Barta's bound for the Heisenberg model on a 12-site fragment of the honeycomb lattice

For 12 spins 1/2, H = Σ Sᵢ·Sⱼ over 11 bonds: 1–2, 2–4, 3–5, 4–5, 4–6, 6–7, 7–9, 8–9, 8–10, 9–11, 11–12. Bound the lowest energy E with total Sᶻ = 0, and the step from E to the lowest energy with Sᶻ = 1.

Bounds are rounded outwards (lower ones down, upper ones up) unless marked “about”. Errors and the step's range come from the printed bounds.

Rotating the sublattice {1,3,4,7,8,11} by π about z (Marshall) makes every exchange element −1/2, so E ≥ min Hψ/ψ for any ψ > 0 on the 924 configurations with 6 spins down. By Lieb–Mattis the ground state has spin (6 − 6)/2 = 0, so E is its energy. If a counts antiparallel bonds, ψ = 1 has Hψ/ψ = 2.75 − a. As a is at most 11 and averages 11×2×6×6/(12×11) = 6, −8.25 ≤ E ≤ −3.250.

Take ψ = tᵃ with t = 1.38. Exchanging an antiparallel bond's spins adds −½t^(the change in a) to the diagonal energy. The worst configuration at each a:
a | configurations | down spins of the worst | Hψ/ψ
11 | 2 | {1,3,4,7,8,11} | −2.75 − ½(4t⁻¹ + t⁻² + 6t⁻³) ≥ −5.604
10 | 10 | {2,3,4,7,8,11} | −2.25 − ½(t + 5t⁻¹ + t⁻² + 3t⁻³) ≥ −5.585
9 | 46 | {1,3,4,6,8,11} | −1.75 − ½(t² + 8t⁻¹) ≥ −5.601
8 | 108 | {2,3,6,7,10,11} | −1.25 − ½(4t + 4t⁻¹) ≥ −5.460
7 | 168 | {2,3,4,8,9,11} | −0.75 − ½(t³ + 4t + 2t⁻¹) ≥ −5.549
6 | 238 | {2,4,5,8,9,11} | −0.25 − ½(2t³ + 4t) ≥ −5.639
5 | 204 | {1,2,3,7,8,9} | 0.25 − ½(2t³ + t² + 2t) ≥ −4.711
4 | 88 | {2,4,6,7,8,9} | 0.75 − ½(2t³ + 2t) ≥ −3.259
3 | 50 | {1,2,4,6,8,10} | 1.25 − ½(2t³ + t²) ≥ −2.331
2 | 8 | {1,2,4,5,6,7} | 1.75 − ½(t³ + t) ≥ −0.255
1 | 2 | {1…6} | 2.25 − ½(t²) ≥ 1.297
So E ≥ −5.639. Raising t worsens the row a = 6, and lowering it a = 11. Numerically, those values of a hold 3.1% and 12% of the true state's weight.

For comparison, H is the sum of the stars of 1, 2 and 3 bonds around {1,3,4,7,8,11}, with the minima −(1 + 2)/4, −(2 + 2)/4 and −(3 + 2)/4, so E ≥ −2×0.75 − 3×1 − 1.25 = −5.75.

The eigenvector certifies −5.11712 ≤ E ≤ −5.11711. Barta's and Rayleigh's bounds, each optimized, with parameters counted after symmetry and errors relative to that upper end:
  tᵃ (1 parameter): −5.616 (9.7%) and −4.749 (7.2%)
  a factor per bond (4 parameters): −5.458 (6.7%) and −5.025 (1.8%)
  + pairs at distance 2 (8 parameters): −5.359 (4.7%) and −5.060 (1.1%)
  + all pairs (15 parameters): −5.187 (1.4%) and −5.1152 (0.037%)
Rayleigh's best t is about 1.751, and at its unrounded value Barta's bound is about −9.1.

With 5 spins down, such functions give [−4.905, −4.815]. So by them alone the singlet–triplet gap lies between −4.905 + 5.1152 = 0.2102 and −4.815 + 5.187 = 0.372. That sector's eigenvector certifies [−4.81978, −4.81977], and the two eigenvectors narrow the difference to [0.29733, 0.29735].